Boundary terms in a cluster bound for the spinless t–V model on the triangular bilayer at n = 2/3

Spinless fermions move on an infinite two-dimensional lattice with sites A and B in each cell. Each cell's bonds, with the far end's cell offset in brackets, are of two types:
  α: A–A(1,0), B–B(1,0), A–A(0,1), B–B(0,1), A–A(1,1), B–B(1,1)
  β (between the layers): A–B
Each site has seven bonds.

  H = Σ_bonds [−t T_ij + V n_i n_j],

with T_ij = c†_i c_j + h.c. and n_i = c†_i c_i. Here t = 1 and V = 0.5. There are n = 2/3 fermions per site, or 4/3 per cell, and e is the ground-state energy per site.

Take the cluster A00 A01 A02 A10 A11 B11 A12 A21 A22, with sites numbered 1 to 9 in that order. Sites are named by position, so B10 is site B of cell (1,0). Which equalities between the means of equivalent operators raise its lower bound on e most, once the weights of H's own terms are optimized?

Bounds are rounded outwards (lower ones down, upper ones up). Gaps and percentages come from the printed numbers.

Averaging a ground state over the lattice's symmetries keeps its energy and gives equivalent terms equal means. All sites are equivalent. So if a cluster operator h has the same total coefficient, for each type of term, as one cell of H − μ Σ n_i, then 2e − (4/3)μ = ⟨h⟩, which is at least the lowest level λ of h over all sectors of particle number. Each bound has its own best μ, and a cluster's means refer to a mixture of the lowest states of h with the right density. The cluster has the bonds α 12 14 15 23 25 27 37 45 48 57 58 59 79 89, β 56. Equal weights give
  h = −(3/7)(T_12 + T_14 + T_15 + T_23 + T_25 + T_27 + T_37 + T_45 + T_48 + T_57 + T_58 + T_59 + T_79 + T_89) − T_56 + (3/14)(n_1 n_2 + n_1 n_4 + n_1 n_5 + n_2 n_3 + n_2 n_5 + n_2 n_7 + n_3 n_7 + n_4 n_5 + n_4 n_8 + n_5 n_7 + n_5 n_8 + n_5 n_9 + n_7 n_9 + n_8 n_9) + 0.5 n_5 n_6 − μ[(2/9)(n_1 + n_2 + n_3 + n_4 + n_5 + n_6 + n_7 + n_8 + n_9)],
and e ≥ −0.8238 at μ ≈ 3.96. The largest sector has 126 states. Some of the means that should agree are (uncertified)
  T_12 0.689, T_14 0.389, T_15 0.256, T_23 0.405, T_25 0.196, T_27 0.049, T_45 0.197, T_48 0.168;
  n_1 n_2 0.259, n_1 n_4 0.487, n_1 n_5 0.178, n_2 n_3 0.414, n_2 n_5 0.174, n_2 n_7 0.344, n_4 n_5 0.247, n_4 n_8 0.680;
  n_1 0.633, n_2 0.597, n_3 0.773, n_4 0.832, n_5 0.309, n_6 0.794.
The optimized weights, at μ = 4.22, round to
  h = −0.04(T_12 + T_79)/2 − 0.05(T_14 + T_89)/2 − 1.02(T_15 + T_59)/2 − 1.01(T_23 + T_37)/2 − 2.05(T_25 + T_57)/2 − 0.77 T_27 − 1.04(T_45 + T_58)/2 − 0.02 T_48 − T_56 + 0.12(n_1 n_2 + n_7 n_9)/2 + 0.04(n_1 n_4 + n_8 n_9)/2 + 0.96(n_1 n_5 + n_5 n_9)/2 − 0.01(n_2 n_3 + n_3 n_7)/2 + 0.92(n_2 n_5 + n_5 n_7)/2 + 0.11 n_2 n_7 + 0.82(n_4 n_5 + n_5 n_8)/2 + 0.04 n_4 n_8 + 0.5 n_5 n_6 − 0.82(n_1 + n_9)/2 − 2.41(n_2 + n_7)/2 − 0.33 n_3 − 0.69(n_4 + n_8)/2 − 3.86 n_5 − 0.33 n_6.
With 0, 1, 2, … fermions the lowest levels are about 0.00, −5.02, −6.46, −6.485, −6.508, −6.507, −6.509, −6.507, −6.505, −4.94. The proved minimum gives e ≥ [−6.5087 + 4.22 × 4/3]/2 ≥ −0.4411. A separate certificate, not shown, has less rounded coefficients, and its own minimum over all particle numbers gives −0.4396.

Upper bounds come from trial states. Uncorrelated sites, filled at random, have energy 7/9. A Hartree–Fock state with about equal densities on all sites gives e ≤ −0.1376. Separate strips holding 17/21 of the bonds, in matrix-product states of bond dimension 50, give e ≤ −0.0597. A gap is the distance from a lower bound to −0.1376, relative to the energy 7/9 + 0.1376 ≈ 0.9154 gained over the uncorrelated sites.

If operators F and G are equivalent in the lattice, a multiple of F − G may be added to h, and the best one forces ⟨F⟩ = ⟨G⟩. Below, operators are averaged over the permutations generated by (1 9)(2 7)(4 8). For the five types of operator whose means disagree most, among simple ones on up to three orbitals, imposing just the most violated relation gives
  T_19 − T_13, with mean 0.204: e ≥ −0.4381;
  T_26 − T_16, with mean 0.169: e ≥ −0.4372;
  n_2 T_19 − n_5 T_13, with mean 0.159: e ≥ −0.4378;
  n_5 T_19 − n_2 T_13, with mean 0.146: e ≥ −0.4383;
  n_1 T_26 − n_4 T_16, with mean 0.138: e ≥ −0.4379.
Each step below makes such trials and keeps the best, reoptimizing all coefficients. An arrow is a translation, and ~ another symmetry.
step | F | G | their sites | ⟨F⟩, ⟨G⟩ before | both after | lower bound | its rise as a share of the starting gap
1 | T_26 | T_16 | A01 B11 ~ A00 B11 | −0.183, −0.352 | −0.223 | −0.4372 | 0.8%
2 | T_35 | T_24 | A02 A11 → A01 A10 | −0.167, −0.370 | −0.162 | −0.4294 | 2.6%
3 | T_24 | T_17 | A01 A10 ~ A00 A12 | −0.162, −0.437 | −0.179 | −0.4170 | 4.1%
4 | T_28 | T_13 | A01 A21 ~ A00 A02 | −0.160, −0.230 | −0.148 | −0.4158 | 0.4%
5 | T_13 | T_19 | A00 A02 ~ A00 A22 | −0.148, −0.229 | −0.182 | −0.4134 | 0.8%
6 | n_2 n_4 n_7 | n_1 n_3 n_7 | A01 A10 A12 ~ A00 A02 A12 | 0.313, 0.257 | 0.293 | −0.4126 | 0.3%
7 | n_1 T_23 | n_3 T_12 | A00 A01 A02 ~ A02 A00 A01 | 0.220, 0.186 | 0.202 | −0.4124 | 0.1%
8 | n_5 T_13 | n_2 T_39 | A11 A00 A02 ~ A01 A02 A22 | −0.084, −0.124 | −0.086 | −0.4122 | 0.1%
9 | n_3 T_27 | n_4 T_58 | A02 A01 A12 ~ A10 A11 A21 | 0.165, 0.143 | 0.156 | −0.4116 | 0.2%

At step 2 the largest mismatch, 0.298 between T_28 and T_13, would have gained 0.0032, against 0.0078 for the one kept.

Optimizing the weights of H's terms imposes 19 relations and gives −0.4396. Whole families add to that:
family | more relations | lower bound | share of that gap closed
+ T_ij | 7 | −0.4130 | 8.8%
+ n_k n_i n_j | 29 | −0.4352 | 1.5%
+ n_i n_j | 7 | −0.4388 | 0.3%
+ the families on up to two orbitals together | 14 | −0.4121 | 9.1%
The single families' largest mismatches at the optimized weights are T_19 −0.064 against T_13 −0.268; n_2 n_6 n_8 0.312 against n_1 n_6 n_9 0.280; n_2 n_8 0.464 against n_1 n_3 0.436.

Result: −0.4116 ≤ e ≤ −0.1376, a gap of 30%. The lower bound comes from step 9, by a separate certificate that is not shown.